Anticommutation bounds for the Kitaev model on a trivalent cage of 2 triangles, 3 quadrilaterals, 1 pentagon, 3 hexagons and 1 heptagon

With Pauli matrices X, Y, Z on 16 sites, H is the sum of
3XᵢXⱼ on i–j = 1–9, 2–3, 4–5, 6–8, 7–16, 10–11, 12–13, 14–15
YᵢYⱼ on i–j = 1–2, 3–4, 5–6, 7–8, 9–10, 11–12, 13–14, 15–16
ZᵢZⱼ on i–j = 1–11, 2–5, 3–12, 4–15, 6–7, 8–9, 10–13, 14–16
Bound its lowest eigenvalue E₀.

Bounds are rounded outwards (lower ones down, upper ones up). Percentages come from the printed bounds.

The 24 terms alone give E₀ ≥ −8×3 − 16×1 = −40. If strings P anticommute in pairs, (Σ cP)² = Σ c². Split H into such groups, and add up their minima:
  3X₁X₉ + Y₉Y₁₀ + Z₈Z₉ ≥ −√11
  3X₂X₃ + Y₃Y₄ + Z₃Z₁₂ ≥ −√11
  3X₄X₅ + Y₅Y₆ + Z₂Z₅ ≥ −√11
  3X₆X₈ + Y₇Y₈ + Z₆Z₇ ≥ −√11
  3X₇X₁₆ + Y₁₅Y₁₆ + Z₁₄Z₁₆ ≥ −√11
  3X₁₀X₁₁ + Y₁₁Y₁₂ + Z₁Z₁₁ ≥ −√11
  3X₁₂X₁₃ + Y₁₃Y₁₄ + Z₁₀Z₁₃ ≥ −√11
  3X₁₄X₁₅ + Z₄Z₁₅ ≥ −√10
  Y₁Y₂ ≥ −1
So E₀ ≥ −7×√11 − √10 − 1 ≥ −27.379.

Halving some terms between two groups does better:
  1.5X₁X₉ + 0.5Y₁Y₂ + 0.5Z₁Z₁₁ ≥ −√2.75
  1.5X₁X₉ + 0.5Y₉Y₁₀ + 0.5Z₈Z₉ ≥ −√2.75
  1.5X₂X₃ + 0.5Y₁Y₂ + 0.5Z₂Z₅ ≥ −√2.75
  1.5X₂X₃ + 0.5Y₃Y₄ + 0.5Z₃Z₁₂ ≥ −√2.75
  1.5X₄X₅ + 0.5Y₃Y₄ + 0.5Z₄Z₁₅ ≥ −√2.75
  1.5X₄X₅ + 0.5Y₅Y₆ + 0.5Z₂Z₅ ≥ −√2.75
  1.5X₆X₈ + 0.5Y₅Y₆ + 0.5Z₆Z₇ ≥ −√2.75
  1.5X₆X₈ + 0.5Y₇Y₈ + 0.5Z₈Z₉ ≥ −√2.75
  1.5X₇X₁₆ + 0.5Y₇Y₈ + 0.5Z₆Z₇ ≥ −√2.75
  1.5X₇X₁₆ + 0.5Y₁₅Y₁₆ + 0.5Z₁₄Z₁₆ ≥ −√2.75
  1.5X₁₀X₁₁ + 0.5Y₉Y₁₀ + 0.5Z₁₀Z₁₃ ≥ −√2.75
  1.5X₁₀X₁₁ + 0.5Y₁₁Y₁₂ + 0.5Z₁Z₁₁ ≥ −√2.75
  1.5X₁₂X₁₃ + 0.5Y₁₁Y₁₂ + 0.5Z₃Z₁₂ ≥ −√2.75
  1.5X₁₂X₁₃ + 0.5Y₁₃Y₁₄ + 0.5Z₁₀Z₁₃ ≥ −√2.75
  1.5X₁₄X₁₅ + 0.5Y₁₃Y₁₄ + 0.5Z₁₄Z₁₆ ≥ −√2.75
  1.5X₁₄X₁₅ + 0.5Y₁₅Y₁₆ + 0.5Z₄Z₁₅ ≥ −√2.75
So E₀ ≥ −16×√2.75 ≥ −26.533.

From above, take a stabilizer state with X₁X₉ = X₂X₃ = X₄X₅ = X₆X₈ = X₇X₁₆ = X₁₀X₁₁ = X₁₂X₁₃ = X₁₄X₁₅ = −1. The other 16 terms average 0, as each anticommutes with one of these (Y₁Y₂ with X₁X₉, Y₃Y₄ with X₂X₃, Y₅Y₆ with X₄X₅, Y₇Y₈ with X₆X₈, Y₉Y₁₀ with X₁X₉, Y₁₁Y₁₂ with X₁₀X₁₁, Y₁₃Y₁₄ with X₁₂X₁₃, Y₁₅Y₁₆ with X₇X₁₆, …). So E₀ ≤ −8×3 = −24.

A Lanczos vector on 65,536 states certifies E₀ ≤ −25.81251. Relative to that upper bound, the groups are 2.8% off and the stabilizer state 7.0%. A moment bound minimizes ⟨H⟩ requiring only ⟨O†O⟩ ≥ 0, for O in the span of 1 and:
  the 48 single Paulis (24 moments after symmetry): no gain over −40
  the 24 terms, knowing only which anticommute (Lovász): E₀ ≥ −26.533, 2.8% off
  the terms, with their true products (252 moments): E₀ ≥ −26.533, 2.8% off
  + all strings on a site or bond (377 moments, 0.3 s): E₀ ≥ −26.533, 2.8% off
  + products of touching terms (1169 moments, 1 s): E₀ ≥ −25.837, 0.095% off

Uncertified means of each type of term:
term | Lovász | last relaxation | a ground state
XX | −0.905 | −0.924 | −0.926
YY | −0.302 | −0.229 | −0.224
ZZ | −0.302 | −0.229 | −0.224